Nb³³⁺ with a weaker or stronger exclusion principle

Nb³³⁺ (oxygen-like niobium) has 8 electrons and a fixed nucleus, with H = Σᵢ(−½∇ᵢ² − 41/rᵢ) + W (continuum, nonrelativistic, atomic units), where W sums 1/rᵢⱼ over 28 pairs. Suppose that the electrons were fermions with g spin states: g = 2 is the real case, and g = 8 has the same lowest energy as bosons. Bound the lowest energy E(g) for g = 1, 2, 3, 6 and 8.

Bounds on energies and on their ratios are rounded outwards (lower ones down, upper ones up). Gaps and percentages come from the printed numbers.

Without W, shell n holds gn² particles at −840.5/n²:

g | shell populations | Σ 1/(2n²) | E(g) ≥
1 | 1, 4, 3 | 7/6 | −1961.2
2 | 2, 6 | 7/4 | −2941.8
3 | 3, 5 | 17/8 | −3572.2
6 | 6, 2 | 13/4 | −5463.3
8 | 8 | 4 | −6724.0

Smearing the 8 electrons to Gaussians of width s lowers their repulsion, and their difference from a screening charge (charges q shaped like exp(−r²/a²)) has a positive Coulomb energy. Dropping that square gives Onsager's inequality W ≥ Σᵢu(rᵢ) − D, with u(r) = maxₛ[Σq erf(r/√(a² + s²))/r − 1/(√(2π)s)] and D = ΣΣqq′/√(π(a² + a′²)). That leaves independent electrons, whose lowest levels we add up. This holds for every g, with g(2l + 1) places in each level of −½∇² − 41/r + u.

For g = 1, (q, a) = (1.38, 0.055), (3.34, 0.13), (3.26, 0.34) gives D ≤ 145.86 and, per electron, the lower bounds 1s −792.16, 2s −176.55, 2p³ −173.62, 3s −72.77, 3p² −71.53, so E(1) ≥ −1705.40 − 145.86 ≥ −1851.3. Hartree–Fock for 1s 2s 2p³ 3s 3p² gives E(1) ≤ −1831.3.

For g = 2, (q, a) = (1.53, 0.036), (2.96, 0.093), (3.49, 0.17) gives D ≤ 238.19 (the unrounded sum of self-energies near 25.9, 37.6, 28.6 and cross terms near 51.2, 34.7, 60.2) and, per electron, the lower bounds 1s² −768.43, 2s² −167.49, 2p⁴ −162.66, so E(2) ≥ −2522.48 − 238.19 ≥ −2760.7. Hartree–Fock for 1s² 2s² 2p⁴ gives E(2) ≤ −2717.3.

For g = 3, (q, a) = (1.89, 0.03), (2.02, 0.07), (4.05, 0.16) gives D ≤ 274.14 and, per electron, the lower bounds 1s³ −757.80, 2s³ −166.04, 2p² −160.77, so E(3) ≥ −3093.06 − 274.14 ≥ −3367.2. Hartree–Fock for 1s³ 2s³ 2p² gives E(3) ≤ −3307.9.

For g = 6, (q, a) = (2.16, 0.022), (3.59, 0.045), (2.21, 0.15) gives D ≤ 479.24 and, per electron, the lower bounds 1s⁶ −717.72, 2s² −159.63, so E(6) ≥ −4625.58 − 479.24 ≥ −5104.9. Hartree–Fock for 1s⁶ 2s² gives E(6) ≤ −4985.3.

For g = 8, (q, a) = (1.49, 0.018), (4.25, 0.034), (2.24, 0.063) gives D ≤ 686.19 (the unrounded sum of self-energies near 49.2, 212, 31.8 and cross terms near 186, 57.5, 150) and, per electron, the lower bounds 1s⁸ −688.85, so E(8) ≥ −5510.80 − 686.19 ≥ −6197.0. Hartree–Fock for 1s⁸ gives E(8) ≤ −6028.2. By hand, 8 copies of exp(−ζr) with ζ = 41 − 5 × 7/16 = 38.8125 give −8ζ²/2 ≤ −6025.6.

Each gap, split by evaluating the steps in the determinant, against its exchange and self-interaction energy X (uncertified):

g | gap | gap/upper bound's size | smearing loss | dropped square | the rest | X | gap/X
1 | 20.0 | 1.1% | 8.1 | 11.7 | 0.2 | 42.3 | 0.47
2 | 43.4 | 1.6% | 21.3 | 21.8 | 0.3 | 55.2 | 0.79
3 | 59.3 | 1.8% | 30.2 | 28.7 | 0.4 | 59.4 | 1.0
6 | 119.6 | 2.4% | 59.0 | 59.7 | 0.9 | 80.5 | 1.5
8 | 168.8 | 2.8% | 81.4 | 86.1 | 1.3 | 96.3 | 1.8

Thomas–Fermi theory would make E proportional to g^(2/3), which ratios of the bounds can test.

g | (g/2)^(2/3) | E(g)/E(2), certified | that scaling is
1 | 0.630 | 0.663 to 0.682 | too small
3 | 1.310 | 1.198 to 1.240 | too large
6 | 2.080 | 1.805 to 1.879 | too large
8 | 2.520 | 2.183 to 2.281 | too large

So the exclusion principle costs Nb³³⁺ between 3267.5 and 3479.7 hartree.